Weighted clusters for the spin-1/2 ring-exchange model on the simplex-decorated CdSO₄ net, J = (1, 1, 1, 1, 1), K = 0.2

Spins 1/2 sit on the infinite CdSO₄ net with every site replaced by a fully connected group of sites, one for each of its bonds. Its 3D cell has eight sites (A1 to A4, B1 to B4), and A2(1,0,0) is A2 shifted by (1,0,0) cells. Each cell's 16 bonds form five symmetry classes:
class 1, J₁ = 1: A1–B1, A1–B2, A2–B1, A2–B2, A3–B3, A3–B4, A4–B3, A4–B4 (making squares)
class 2, J₂ = 1: A1–A2, A3–A4 (making dimers)
class 3, J₃ = 1: B1–B2, B3–B4 (making dimers)
class 4, J₄ = 1: A1–A2(1,0,0), A3–A4(0,−1,0) (making dimers)
class 5, J₅ = 1: B1–B3, B2–B4(0,0,1) (making dimers)
H = Σ J Sᵢ·Sⱼ + K Σ R counts each bond once, with K = 0.2 and ħ = 1. Each cell has a term R on the rings A1–A2–B1–B2, A1–A2–B2–B1, A3–A4–B3–B4 and A3–A4–B4–B3. It is the cyclic permutation of the four spins plus its inverse. Bound the ground-state energy per site, e.

Bounds are rounded outwards (lower ones down, upper ones up). Gaps and percentages come from the printed numbers.

Let c₁, c₂, c₃, c₄, c₅ be the means of ⟨S·S⟩ over each class and r that of ⟨R⟩ over the rings. Then e = c₁ + 0.25 c₂ + 0.25 c₃ + 0.25 c₄ + 0.25 c₅ + 0.1 r. One bond has S·S = −3/4, 1/4 at total spin 0, 1, with levels −0.75, 0.25. R lies between −2 and 2. Term by term, e ≥ −2 × 0.75 − (1/2) × 0.4 = −1.7000.

Any state bounds e from above. These repeat a unit along the given cell vectors, perhaps with commuting or disjoint gates on top, so that interval arithmetic can evaluate them on the infinite lattice.
optimized unit | repeated by | e ≤
16 unentangled spins | (1,1,0) (1,−1,0) (0,0,1) | −0.275 + 10⁻⁶
one 16-site cluster | (1,1,0) (1,0,−1) (1,−1,0) | −0.4922
one 16-site cluster joined by four 4-site gates | (1,1,0) (1,−1,0) (0,0,1) | −0.5144

For Anderson's cluster bound, spread one cell's total couplings, 8 for c₁, 2 for c₂, 2 for c₃, 2 for c₄, 2 for c₅ and 0.8 for r, over the matching terms in a cluster, to make an operator W. Averaged over its symmetry copies, ⟨W⟩ = 8e in the ground state, so e ≥ λ/8 for its lowest eigenvalue λ. The weights can be tuned, and other terms added with weights that cancel over equivalent places, since neither changes that average. These are five of 38 clusters tried with tuned weights, each the best trade-off of bound and simplicity in its size range, except III, picked as a weaker contrast:
I, B1 with its four neighbours and three further sites: B1, A1, A2, B2, B3, A1(−1,0,0), A3, A4
II, B1 with its four neighbours and five further sites: B1, B3, B2, B4, A1, A2, A3, A4, A1(−1,0,0), A2(1,0,0)
III, a tetrahedron with its four neighbours and two further sites: A1, A2, B1, B2, A1(−1,0,0), A2(1,0,0), B3, B4(0,0,1), A1(1,0,0), A2(−1,0,0)
IV, a class-1 bond with its four neighbours and seven further sites: A1, B1, A2, B2, A2(1,0,0), B3, B1(1,0,0), B2(1,0,0), A1(1,0,0), B4, A3, A4, A1(−1,0,0)
V, A1 with its four neighbours and eleven further sites: A1, A2(1,0,0), A2, A1(1,0,0), B1, B2, B1(1,0,0), B2(1,0,0), B3, B4(0,0,1), B4, B3(0,0,1), A3, A4, A3(0,0,1), A4(0,0,1)

The table has certified lower bounds on e, with the number of free weights in brackets. The gap is from a row's best bound to the best trial state's energy, relative to 0.5394, that state's depth below the infinite-temperature energy 0.025.
cluster | sites | bonds by class | equal weights | tuned weights | added pair terms | added four-site terms | gap | seconds
I | 8 | 6+2+1+1+1 | −0.6694 | −0.5790 (5) | −0.5708 (9) | −0.5661 (44) | 9.6% | 0.3
II | 10 | 8+2+2+2+1 | −0.6111 | −0.5614 (6) | −0.5606 (10) | −0.5590 (56) | 8.3% | 0.8
III | 10 | 4+3+1+2+2 | −0.6883 | −0.5877 (1) | −0.5870 (2) | none free | 13% | 0.3
IV | 13 | 12+3+3+2+1 | −0.6354 | −0.5576 (16) | −0.5550 (38) | not run | 7.5% | 4
V | 16 | 16+4+4+1+2 | −0.6350 | −0.5567 (11) | −0.5537 (20) | not run | 7.3% | 27
On V, tuned weights close 65% of the gap from −0.6350 and added pair terms 2.5%. The 8 sites of I beat the 10 of III by 0.0209.

Number the sites of II from 1 to 10. Each row's terms share its weight evenly.
for | terms | equal weight | mean in a ground state of that W | tuned weight
c₁ | 1–5, 1–6 | 2 | −0.003 | 3.86
c₁ | 2–7, 2–8 | 2 | −0.274 | 1.87
c₁ | 3–5, 3–6 | 2 | −0.137 | 2.11
c₁ | 4–7, 4–8 | 2 | −0.498 | 0.16
c₂ | 5–6 | 1 | −0.057 | 1.59
c₂ | 7–8 | 1 | 0.250 | 0.41
c₃ | 1–3 | 1 | −0.422 | 1.47
c₃ | 2–4 | 1 | 0.117 | 0.53
c₄ | 5–10, 6–9 | 2 | −0.701 | 2
c₅ | 1–2 | 2 | −0.532 | 2
r | 5–6–1–3, 5–6–3–1 | 0.4 | −0.408 | 0.57
r | 7–8–2–4, 7–8–4–2 | 0.4 | −0.809 | 0.23
Equal weights let c₁ be −0.498 on 4–7 but −0.003 on the equivalent 1–5. Tuning gives these two terms the weights 0.080 and 1.9, and both means become −0.297 in a mixture of the tuned W's lowest states. For total Sᶻ = 0, 1, 2, 3, 4, W's lowest levels are −4.4913, −4.4913, −4.4883, −3.1894, −0.5694, and no other sector goes below the least of them. With these rounded weights, interval Cholesky factorization proves W ≥ −4.4914, so e ≥ −0.5615. The table's −0.5614 comes from a separate certificate, with the weights tuned to seven decimals.

That optimum still tells apart operators that the lattice makes equivalent. Added terms equalize the set below, the best of up to four tried, using one of the four further free weights.
added terms | mean beforehand | weight
S·S on 1–9, 1–10 | 0.133 | −0.317
S·S on 3–9, 3–10 | 0.164 | 0.317
The twelve earlier weights are now 3.774, 1.86, 2.154, 0.212, 1.584, 0.416, 1.409, 0.591, 2, 2, 0.576, 0.224. With this rounding, W ≥ −4.4856, so e ≥ −0.5607, a gain of 0.0008. The table's −0.5606 comes from a separate certificate, with all ten free weights tuned to seven decimals.

The best lower bound is the table's entry for V with added pair terms, whose certificate isn't printed. So −0.5537 ≤ e ≤ −0.5144, which is 0.2394 to 0.2787 below the unentangled state's −0.275. Diagonalizing 16 sites with periods (1,1,0) (1,−1,0) (0,0,1) gives an uncertified −0.5453.
uncertified mean | optimum of cluster V | best trial state | difference × coefficient in e
c₁ | −0.3040 | −0.3963 | −0.0923
c₂ | 0.0648 | 0.1974 | 0.0332
c₃ | 0.0897 | 0.1941 | 0.0261
c₄ | −0.4375 | −0.2742 | 0.0408
c₅ | −0.4324 | −0.2777 | 0.0387
r | −0.7077 | −0.7800 | −0.0072
The last column adds up to 0.0393, which is cluster V's gap.

Retuning cluster IV, without added terms, at other values of K gives these bounds, beside some of its uncertified means:
K | e ≥ | r
−0.4 | −0.6094 | 0.87
−0.2 | −0.5314 | 0.64
0 | −0.5061 | −0.21
0.4 | −0.6372 | −0.86
0.6 | −0.7261 | −0.91
1 | −0.9142 | −0.96
Used as a trial state at another K, the original ground state has energy e + (0.5 r)(K − 0.2), which can't be below that row's bound. Since e ≤ −0.5144, K = 1 gives r ≥ (−0.9142 + 0.5144)/0.4 ≥ −1.000 and K = 0 gives r ≤ (−0.5061 + 0.5144)/(−0.1) ≤ −0.083.